N-representability conditions along a potential curve: starting from 8 electrons in 6 orbitals of NF at 1.50 Å

We compare three geometries.
A. NF, with its nuclei 1.50 Å apart along z.
B. NF, with its nuclei 1.85 Å apart along z.
C. NF, with its nuclei 2.65 Å apart along z.

We keep 8 electrons in 6 localized ROHF/cc-pVTZ orbitals of the triplet, and freeze the other 8. Filled in the mean field: 1 = s(F), 2 = s(N), 3 = σ(N–F). Half filled: 4 = px(N), 5 = py(N). Empty: 6 = σ*(N–F).

H = Σ h_pq E_pq + ½ Σ (pq|rs)(E_pq E_rs − δ_qr E_ps), where E_pq = a_p†a_q + b_p†b_q, and a and b annihilate up and down electrons. Our bounds are for this finite model, defined by these rounded integrals, with h_pq = h_qp, (pq|rs) = (qp|rs) = (rs|pq) and all others zero. Repulsion integrals under 12 were replaced by their mean field. All energies are in millihartree. H leaves out the nuclear repulsion and the frozen electrons' energy, which change with the geometry, so only the gaps can be compared between geometries. Each integral is given at A/B/C.
h11 = −4816/−4642/−4305, h22 = −4323/−4264/−4067, h33 = −4788/−4114/−3434, h44 = −4020/−3878/−3645, h55 = −4020/−3878/−3645, h66 = −4113/−3932/−3615, h12 = 2/−25/−7, h13 = −442/−335/−141, h16 = 222/180/91, h23 = −268/−155/−50, h26 = −210/−189/−117, h36 = 30/−5/−42
(11|11) = 964/927/902, (11|22) = 279/253/194, (11|33) = 665/672/669, (11|44) = 317/265/194, (11|55) = 317/265/194, (11|66) = 530/474/377, (22|22) = 724/715/710, (22|33) = 444/394/308, (22|44) = 679/695/705, (22|55) = 679/695/705, (22|66) = 577/580/577, (33|33) = 809/678/587, (33|44) = 479/399/303, (33|55) = 479/399/303, (33|66) = 669/553/426, (44|44) = 719/741/757, (44|55) = 647/666/679, (44|66) = 585/570/559, (55|55) = 719/741/757, (55|66) = 585/570/559, (66|66) = 682/620/565
(13|13) = 66/99/119, (16|16) = 52/53/45, (23|23) = 28/33/29, (24|24) = 134/141/145, (25|25) = 134/141/145, (26|26) = 83/97/107, (34|34) = 14/0/0, (35|35) = 14/0/0, (36|36) = 208/203/201, (45|45) = 36/38/39, (46|46) = 32/30/29, (56|56) = 32/30/29
(11|13) = −36/−34/−17, (11|16) = 60/38/0, (11|26) = 63/52/28, (11|36) = −232/−257/−276, (22|13) = 13/21/17, (22|16) = −46/−36/−17, (22|26) = −47/−29/0, (22|36) = 149/169/192, (33|13) = 78/61/21, (33|16) = −59/−38/−12, (33|23) = 38/29/12, (33|26) = 86/64/30, (33|36) = −122/−134/−157, (44|12) = −13/0/0, (44|13) = 16/21/17, (44|16) = −47/−35/−16, (44|23) = 20/0/0, (44|36) = 134/158/182, (55|12) = −13/0/0, (55|13) = 16/21/17, (55|16) = −47/−35/−16, (55|23) = 20/0/0, (55|36) = 134/158/182, (66|13) = 36/32/17, (66|16) = −50/−36/−15, (66|23) = 27/20/0, (66|26) = 46/34/16, (66|36) = 14/42/81
(13|16) = −55/−71/−73, (13|36) = −23/0/0, (23|26) = 45/54/55, (23|36) = 20/0/0, (24|34) = 15/0/0, (24|46) = 22/14/0, (25|35) = 15/0/0, (25|56) = 22/14/0, (26|36) = −13/0/0, (34|46) = 19/17/15, (35|56) = 19/17/15

We want one set of conditions that bounds the energy E of the lowest triplet well at all three geometries. Which are needed where? The variational 2-RDM (two-electron reduced density matrix) lower bound, or bootstrap, is a semidefinite program. Its unknowns are the one- and two-body moments (expectation values), and it minimizes ⟨H⟩ under conditions that the true state meets. The moments that it finds, the minimizer, need not be those of any state. They can be taken real, and averaged over spin rotations and the changes of orbitals' signs that leave H unchanged. For an open shell, averaging over rotations makes the program smaller but the bound weaker. We start with the sum rules ⟨N⟩ = 8, ⟨E_pq N⟩ = 8⟨E_pq⟩ and ⟨S²⟩ = 2, and with ⟨O†O⟩ ≥ 0 for every O that removes two electrons (the P condition), adds two (Q) or moves one (G). At each step we try further conditions, going on to larger ones, up to a limit, if none gains much. We shortlist them by their results, and from that list keep the cheapest that lowers the largest gap at least half as much as the best.

For orbital 1, say, α1 = a1†a1, β1 = b1†b1, α1′ = 1 − α1, n1 = E11, m1 = 2 − n1, q1 = n1 − 1, S1 is its spin, and z1, s1 and d1 project on zero, single and double occupation. Numbers are computed in floating point unless they are called proved. Proved bounds are rounded outwards. Unproved energies and gains can be off by 1 in their last digit, as we round them so that they add up. Working uses the printed numbers, an expectation value given without working uses the unrounded moments, and a 0 may be a small number rounded.

The upper bounds come from trial states. Their main configurations are given as the number of electrons in each orbital, with their weights rounded down.
At A, the lowest triplet eigenvector is at −21861.976, with 222110 95.8%, 220112 2.4%, 221111 0.71%, 211112 0.26%, 202112 0.25%, 121112 0.18%.
At B, the lowest triplet eigenvector is at −20758.276, with 222110 83.3%, 221111 7.6%, 220112 7.5%, 211112 0.41%, 122111 0.40%, 121112 0.34%.
At C, the lowest triplet eigenvector is at −19322.996, with 221111 44.8%, 222110 37.5%, 220112 16.6%, 211112 0.50%, 122111 0.15%, 212111 0.12%.

Step 1. P, Q and G leave gaps of 4.077, 6.579 and 2.212.

We look at A. We show a few of the moments, rounded, in units of 10⁻⁴. We mostly pick ones that differ a lot from the trial state's, or that a test below depends on.
moment | meaning | trial state | minimizer
d6 | σ*(N–F) doubly occupied | 319 | 376
s4 | px(N) singly occupied | 10000 | 9925
s5 | py(N) singly occupied | 10000 | 9925
S4·S6 | spin correlation of px(N) and σ*(N–F) | 6 | 131
S5·S6 | spin correlation of py(N) and σ*(N–F) | 6 | 131
E62 | an electron from s(N) to σ*(N–F) | 38 | −11
E63² | a pair from σ(N–F) to σ*(N–F) | −3056 | −3155
Against the trial state, the minimizer changes the terms of H that move no electrons by +6.40. Among the others, it saves most on moving an electron from s(N) to σ*(N–F) (−2.33), then a pair from σ(N–F) to σ*(N–F) (−2.07), then a pair from s(N) to σ*(N–F) (−2.00).

To find the numbered tests, we scan thousands of simple inequalities at the minimizer, and pick a few that it breaks, favouring short ones with a large estimated gain.

(1) An odd number of electrons in py(N) leaves a net spin. With Y = q5 and T = S5 − 2 S6, Y + 2Tz is odd, so its square is at least 1, and averaging over rotations gives 3Y² + 4T² ≥ 3.
⟨Y²⟩ = ⟨1 − s5⟩ = 10000 − 9925 = 75
⟨T²⟩ = ⟨¾ s5 + 3 s6 − 4 S5·S6⟩ = ¾(9925) + 3(27) − 4(131) ≈ 7001
⟨3Y² + 4T² − 3⟩ = 3(75) + 4(7001) − 30000 = −1771, which is impossible. The trial state gives 1026.

We look at B.
moment | meaning | trial state | minimizer
d6 | σ*(N–F) doubly occupied | 860 | 1080
m3n6 | holes in σ(N–F) times electrons in σ*(N–F) | 3925 | 4473
S4·S6 | spin correlation of px(N) and σ*(N–F) | 102 | 347
S5·S6 | spin correlation of py(N) and σ*(N–F) | 102 | 347
E63² | a pair from σ(N–F) to σ*(N–F) | −5007 | −5411
Against the trial state, the minimizer changes the terms of H that move no electrons by +14.38. Among the others, it saves most on moving a pair from σ(N–F) to σ*(N–F) (−8.21), then an electron from σ(N–F) to σ*(N–F) (−6.87), then a pair from s(N) to σ*(N–F) (−2.71).

Erdahl's T2 condition is ⟨O†O + OO†⟩ ≥ 0 for any sum O of products of a creator followed by two annihilators. The three-body terms cancel.
(2) This tests the amplitude for moving an electron from σ(N–F) to σ*(N–F) with the T2 operators u = E46a3, v = E43a3 and w = E46a6, writing (u,v) for ⟨u†v + vu†⟩.
(u,u) = ⟨½ m3 + ½ n6 + ½ m3q4 − ½ m3n6 − ½ q4n6 − 2 S4·S6⟩ = ½(2542) + ½(2764) + ½(−1) − ½(4473) − ½(2) − 2(347) = −279, which is already impossible
(v,v) = ⟨½ − ½ m3 − ½ q4 + z3 + ½ m3q4⟩ = 5000 − ½(2542) − ½(12) + 897 + ½(−1) = 4619.5
(w,w) = ⟨½ + ½ q4 − ½ n6 + d6 − ½ q4n6⟩ = 5000 + ½(12) − ½(2764) + 1080 − ½(2) = 4703
(u,v) = ⟨½ E63 − ½ E63m3 + ½ E43E64⟩ = ½(1272) − ½(−645) + ½(−3834) = −958.5
(u,w) = ⟨−½ E63 + ½ E63n6 − ½ E63q4 − ½ E43E64⟩ = −½(1272) + ½(−655) − ½(−9) − ½(−3834) = 958
(v,w) = ⟨½ E63²⟩ = ½(−5411) = −2705.5
For O = 5u + v − w, (O,O) = 25(−279) + 4619.5 + 4703 + 10(−958.5) − 10(958) − 2(−2705.5) = −11406.5, which is impossible. The trial state gives 4068.

(3) The spin of py(N) can couple to σ*(N–F) only while that holds one electron, and S5·S6 is −¾ in a singlet and ¼ in a triplet. So S5·S6 ≤ ¼ s6.
⟨¼ s6 − S5·S6⟩ = ¼(604) − 347 = −196, which is impossible. The trial state gives 99.

We look at C.
moment | meaning | trial state | minimizer
S3·S4 | spin correlation of σ(N–F) and px(N) | −2248 | −3999
S3·S5 | spin correlation of σ(N–F) and py(N) | −2248 | −3999
S3·S6 | spin correlation of σ(N–F) and σ*(N–F) | −125 | 1037
E31 | an electron from s(F) to σ(N–F) | 415 | 459
E31² | a pair from s(F) to σ(N–F) | 49 | 27
Against the trial state, the minimizer changes the terms of H that move no electrons by −86.70. Among the others, it saves most on moving an electron from s(F) to σ(N–F) (−0.41), then a pair from s(F) to σ(N–F) (−0.25), then two electrons from s(N) to σ(N–F) and σ*(N–F) (−0.14).

(4) The spin of σ(N–F) can't pair fully with px(N) and py(N) at once. They have spin j ≤ 1, and its product with a spin ½ is at least −(j + 1)/2. So S3·(S4 + S5) ≥ −s3.
⟨s3 + S3·S4 + S3·S5⟩ = 6893 + (−3999) + (−3999) = −1105, which is impossible. The trial state gives 50.

T1 is like T2, but for products of three annihilators. T2′ extends T2 by letting each of its two squares add its own single annihilators, on any of the same orbitals, to O. Braces limit O to some orbitals. Three sets in braces give the orbitals for each of O's three factors. We can ask that a few orbitals have a positive reduced density matrix, with only the electron numbers and spins that the other orbitals can complete. Its higher moments are new unknowns, shared with any other condition on those orbitals.
A condition's cost is its number of Lagrange multipliers: one for an equation or inequality, and r(r + 1)/2 for each spin block with r rows, which makes 2034 for P, Q and G. Its gain is the rise in the bound when we add it and solve again.
To search for good orbitals for a type of condition, we estimate the gains of many choices at one geometry, solve with up to three of the most promising, and list the best at that geometry. Other candidates may just take the orbitals of a numbered test. In all we solve with 16 conditions, and list 11.
condition | cost | gain at A | gain at B | gain at C | largest gap
(4) alone | 1 | 0.087 | 0.422 | 1.086 | 6.157
density matrix of {5,6} | 14 | 0.569 | 0.251 | 0.006 | 6.328
(3) for every choice of orbitals | 30 | 1.220 | 1.113 | 0.000 | 5.466
T1 on {3,5,6} | 37 | 0.392 | 1.103 | 0.801 | 5.476
(4) for every choice of orbitals | 60 | 0.095 | 0.449 | 1.087 | 6.130
T2′ on {2,3} | 81 | 0.064 | 0.264 | 0.000 | 6.315
T2′ on {4,5}†{3}{6} | 81 | 0.894 | 1.189 | 1.483 | 5.390
T1 on {3,6}{4,5}{2,3,6} | 157 | 1.964 | 3.807 | 1.648 | 2.772
density matrices of {2,3,5}, {3,4,6} and {3,5,6} | 231 | 2.364 | 4.865 | 1.920 | 1.714
T2 on {3,4,6} | 423 | 0.768 | 1.417 | 0.805 | 5.162
T2′ on {4,5,6}†{6}{2,3,4} | 451 | 1.189 | 1.326 | 1.547 | 5.253
We keep T1 on {3,6}{4,5}{2,3,6}, and the gaps become 2.113, 2.772 and 0.564.

Step 2. The largest gap is at B.
moment | meaning | trial state | minimizer
m2 | holes in s(N) | 99 | 173
z2 | s(N) empty | 28 | 68
m2n6 | holes in s(N) times electrons in σ*(N–F) | 197 | 339
S2·S4 | spin correlation of s(N) and px(N) | 8 | 35
E62² | a pair from s(N) to σ*(N–F) | −965 | −1376

(5) W = S2·S3 − 3 S2·S5 vanishes unless s(N) has an unpaired electron. If only orbital 3 has one too, W ≥ −¾, and if only 5 has, W ≥ −¾. If both have, W is −½ in the quartet and ½ ± ½√13 in the doublets. So, rounding down, W ≥ −(11/8) s2.
⟨(11/8) s2 + S2·S3 − 3 S2·S5⟩ = (11/8)(37) + (−18) − 3(35) ≈ −72, which is impossible. The trial state gives 7.3.

(6) An odd number of electrons in s(F), s(N) and σ(N–F) leaves a net spin. With Y = m1 + m2 + m3 − 2 n6 + 1 and T = S1 + S2 + S3, Y + 2Tz is odd, so 3Y² + 4T² ≥ 3.
⟨Y²⟩ = ⟨1 + 3 m1 + 3 m2 + 3 m3 + 2 z1 + 2 z2 + 2 z3 + 8 d6 + 2 m1m2 + 2 m1m3 − 4 m1n6 + 2 m2m3 − 4 m2n6 − 4 m3n6⟩ = 10000 + 3(85) + 3(173) + 3(2332) + 2(4) + 2(68) + 2(768) + 8(868) + 2(4) + 2(37) − 4(130) + 2(71) − 4(339) − 4(3936) = 8998
⟨T²⟩ = ⟨¾ s1 + ¾ s2 + ¾ s3 + 2 S1·S2 + 2 S1·S3 + 2 S2·S3⟩ = ¾(78) + ¾(37) + ¾(796) + 2(−1) + 2(−27) + 2(−18) ≈ 591
⟨3Y² + 4T² − 3⟩ = 3(8998) + 4(591) − 30000 = −642, which is impossible. The trial state gives 42.

We solve with 11 conditions, and list 7.
condition | cost | gain at A | gain at B | gain at C | largest gap
(6) alone | 1 | 0.024 | 0.206 | 0.071 | 2.566
(5) alone | 1 | 0.000 | 0.199 | 0.000 | 2.573
T1 on {3,5}{4,5}{4,5} | 22 | 0.000 | 0.153 | 0.085 | 2.619
T2′ on {2,5} | 81 | 0.000 | 0.184 | 0.000 | 2.588
T1 on {1,2,3,6} | 220 | 0.302 | 0.327 | 0.092 | 2.445
T2′ on {2}†{4,5}{2,3,6} | 274 | 0.077 | 0.574 | 0.102 | 2.198
T2′ on {2,3}†{2,3}{3,4,5} | 520 | 0.092 | 0.648 | 0.165 | 2.124
We keep T1 on {1,2,3,6}, and the gaps become 1.811, 2.445 and 0.472.

Step 3. The largest gap is at B.
moment | meaning | trial state | minimizer
m2 | holes in s(N) | 99 | 162
z2 | s(N) empty | 28 | 62
S2·S4 | spin correlation of s(N) and px(N) | 8 | 35
S2·S5 | spin correlation of s(N) and py(N) | 8 | 35
E62² | a pair from s(N) to σ*(N–F) | −965 | −1330

(7) An odd number of electrons in py(N) leaves a net spin. With Y = q5 and T = 2 S2 − S5, Y + 2Tz is odd, so 3Y² + 4T² ≥ 3.
⟨Y²⟩ = ⟨1 − s5⟩ = 10000 − 9981 = 19
⟨T²⟩ = ⟨3 s2 + ¾ s5 − 4 S2·S5⟩ = 3(37) + ¾(9981) − 4(35) ≈ 7457
⟨3Y² + 4T² − 3⟩ = 3(19) + 4(7457) − 30000 = −115, which is impossible. The trial state gives 382.

(8) The spin of px(N) can couple to s(N) only while that holds one electron. So S2·S4 ≤ ¼ s2.
⟨¼ s2 − S2·S4⟩ = ¼(37) − 35 = −25.75, which is impossible. The trial state gives 2.4.

We solve with 12 conditions, and list 8.
condition | cost | gain at A | gain at B | gain at C | largest gap
density matrix of {2,5} | 14 | 0.010 | 0.349 | 0.005 | 2.096
density matrix of {2,4} | 14 | 0.010 | 0.349 | 0.005 | 2.096
(7) for every choice of orbitals | 30 | 0.000 | 0.025 | 0.000 | 2.420
T1 on {4,5}{4,5}{2,3,5} | 58 | 0.056 | 0.000 | 0.002 | 2.445
T2′ on {2,5} | 81 | 0.003 | 0.225 | 0.000 | 2.220
T1 on {2,3,4,6} | 220 | 0.023 | 0.034 | 0.003 | 2.411
density matrices of {2,3,5}, {2,4,5} and {4,5,6} | 231 | 0.217 | 0.855 | 0.160 | 1.594
T2 on {2,3}†{2,4,5}{3,4,5} | 484 | 0.078 | 0.639 | 0.143 | 1.806
We keep the density matrices of {2,3,5}, {2,4,5} and {4,5,6}, and the gaps become 1.594, 1.590 and 0.312.

Step 4. The largest gap is at A.
moment | meaning | trial state | minimizer
m2 | holes in s(N) | 91 | 120
m2n6 | holes in s(N) times electrons in σ*(N–F) | 170 | 233
E42² | a pair from s(N) to px(N) | 0 | −7
E62² | a pair from s(N) to σ*(N–F) | −995 | −1196
E32q4 | an electron from s(N) to σ(N–F), times excess electrons in px(N) | 0 | 16

(9) This tests the amplitude for moving an electron from s(N) to σ(N–F) with the T2′ operators u = E34a4, v = E24a4 and w = q4a2.
(u,u) = ⟨½ − ½ q4 − ½ s4 + ½ m3q4⟩ = 5000 − ½(2) − ½(9990) + ½(−4) = 2
(v,v) = ⟨½ − ½ q4 − ½ s4 + ½ m2q4⟩ = 5000 − ½(2) − ½(9990) + ½(8) = 8
(w,w) = ⟨1 − s4⟩ = 10000 − 9990 = 10
(u,v) = ⟨−½ E32q4⟩ = −½(16) = −8
(u,w) = ⟨−E42E43⟩ = 3
(v,w) = ⟨−E42²⟩ = 7
For O = 4u + 3v − 2w, (O,O) = 16(2) + 9(8) + 4(10) + 24(−8) − 16(3) − 12(7) = −180, which is impossible. The trial state gives 0.

(10) This tests the amplitude for moving an electron from s(N) to σ(N–F) with the T1 operators u = a2a4b4, v = a2a5b5 and w = a3a4b4.
(u,u) = ⟨α2α4β4 + α2′α4′β4′⟩ = ⟨½ + ½ q4 − ½ s4 − ½ m2q4⟩ = 5000 + ½(2) − ½(9990) − ½(8) = 2
(v,v) = ⟨α2α5β5 + α2′α5′β5′⟩ = ⟨½ + ½ q5 − ½ s5 − ½ m2q5⟩ = 5000 + ½(4) − ½(9992) − ½(5) = 3.5
(w,w) = ⟨α3α4β4 + α3′α4′β4′⟩ = ⟨½ + ½ q4 − ½ s4 − ½ m3q4⟩ = 5000 + ½(2) − ½(9990) − ½(−4) = 8
(u,v) = ⟨a5†b5†b4a4⟩ = ⟨½ E54²⟩ = ½(5) = 2.5
(u,w) = ⟨−a3†a2 + a3†a2α4 + a3†a2β4⟩ = ⟨½ E32q4⟩ = ½(16) = 8
(v,w) = 0
For O = 2u − v − w, (O,O) = 4(2) + 3.5 + 8 − 4(2.5) − 4(8) + 2(0) = −22.5, which is impossible. The trial state gives 0.

We solve with 20 conditions, and list 11.
condition | cost | gain at A | gain at B | gain at C | largest gap
(10) alone | 1 | 0.016 | 0.000 | 0.000 | 1.590
(10) with any coefficients | 6 | 0.016 | 0.000 | 0.000 | 1.590
T1 on {4,5}{4,5}{2,3,5} | 58 | 0.035 | 0.000 | 0.000 | 1.590
density matrix of {2,3,4} | 77 | 0.103 | 0.025 | 0.087 | 1.565
T2′ on {1,2} | 81 | 0.000 | 0.000 | 0.000 | 1.594
T1 on {2,3,4,5} | 220 | 0.035 | 0.000 | 0.000 | 1.590
T1 on {3,6}{4,5}{1,2,3,6} | 355 | 0.146 | 0.194 | 0.010 | 1.448
T2′ on {2,6}†{3,6}{4,5} | 387 | 0.152 | 0.000 | 0.000 | 1.590
T2′ on {3,5,6} | 606 | 0.091 | 0.047 | 0.000 | 1.543
T1 on {1,2,3,4,6} | 875 | 0.121 | 0.123 | 0.009 | 1.473
T2′ on {2,3,6}†{4,5}{2,3,6} | 1252 | 0.962 | 0.552 | 0.126 | 1.038
We keep T2′ on {2,3,6}†{4,5}{2,3,6}, and the gaps become 0.632, 1.038 and 0.186.

Step 5. The largest gap is at B.
moment | meaning | trial state | minimizer
m2 | holes in s(N) | 99 | 128
S3·S4 | spin correlation of σ(N–F) and px(N) | −386 | −418
S3·S5 | spin correlation of σ(N–F) and py(N) | −386 | −417
E32 | an electron from s(N) to σ(N–F) | 286 | 325
E63 | an electron from σ(N–F) to σ*(N–F) | 1235 | 1244

Doublet or quartet limits O to that spin.
We solve with 13 conditions, and list 9.
condition | cost | gain at A | gain at B | gain at C | largest gap
density matrices of {1,3,6}, {2,4,6} and {3,4,6} | 231 | 0.034 | 0.123 | 0.029 | 0.915
T2′ on {1,2,3,6}†{3,6}{3,6} | 310 | 0.000 | 0.019 | 0.000 | 1.019
density matrix of {1,2,3,6} | 426 | 0.231 | 0.254 | 0.028 | 0.784
T2′ on {1,3,6} | 606 | 0.003 | 0.011 | 0.000 | 1.027
T1 on {2,4,5,6}{3,4,5,6}{3,4,5,6} | 721 | 0.000 | 0.008 | 0.001 | 1.030
T1 on {4,5}{2,3,4,6}{1,2,3,5,6} | 1264 | 0.004 | 0.016 | 0.016 | 1.022
quartet T2 on {1,2,3,5,6} | 1275 | 0.005 | 0.008 | 0.000 | 1.030
all of T1 | 2695 | 0.007 | 0.022 | 0.017 | 1.016
T2 on {1,2,3,4,6}†{4,5}{2,3,4,6} | 3480 | 0.100 | 0.088 | 0.001 | 0.950
We keep the density matrix of {1,2,3,6}, and the gaps become 0.401, 0.784 and 0.158.

The non-parallelity error, the largest gap less the smallest, has gone from 4.367 to 0.626. For comparison, P, Q and G would leave 1.430, 2.052 and 0.426 with all of T1 at a cost of 2695, or 0.023, 0.027 and 0.006 with all of T2′ at a cost of 30201.

For the member of the multiplet with Sz = S, which S₊ annihilates, instead of the average over rotations, P, Q and G alone would cost 5772 and leave an energy gap of 0.000 at A, 0.000 at B and 0.000 at C.

For the conditions that we kept, the Lagrange multipliers write H as a constant plus terms with nonnegative expectation values (a sum-of-squares certificate, too long to print). Rounding them and the trial states, checking in exact arithmetic and rounding the result outwards proves −21862.377 ≤ E(A) ≤ −21861.975, −20759.060 ≤ E(B) ≤ −20758.275 and −19323.155 ≤ E(C) ≤ −19322.996.
Evaluating the certificate in the trial state shows where the remaining gap at B is, rounded so as to add up: 0.011 in Q, 0.459 in G, 0.024 in the density matrices of {2,3,5}, {2,4,5} and {4,5,6}, 0.276 in T2′ on {2,3,6}†{4,5}{2,3,6} and 0.014 in the density matrix of {1,2,3,6}. The other conditions have under 0.001 each.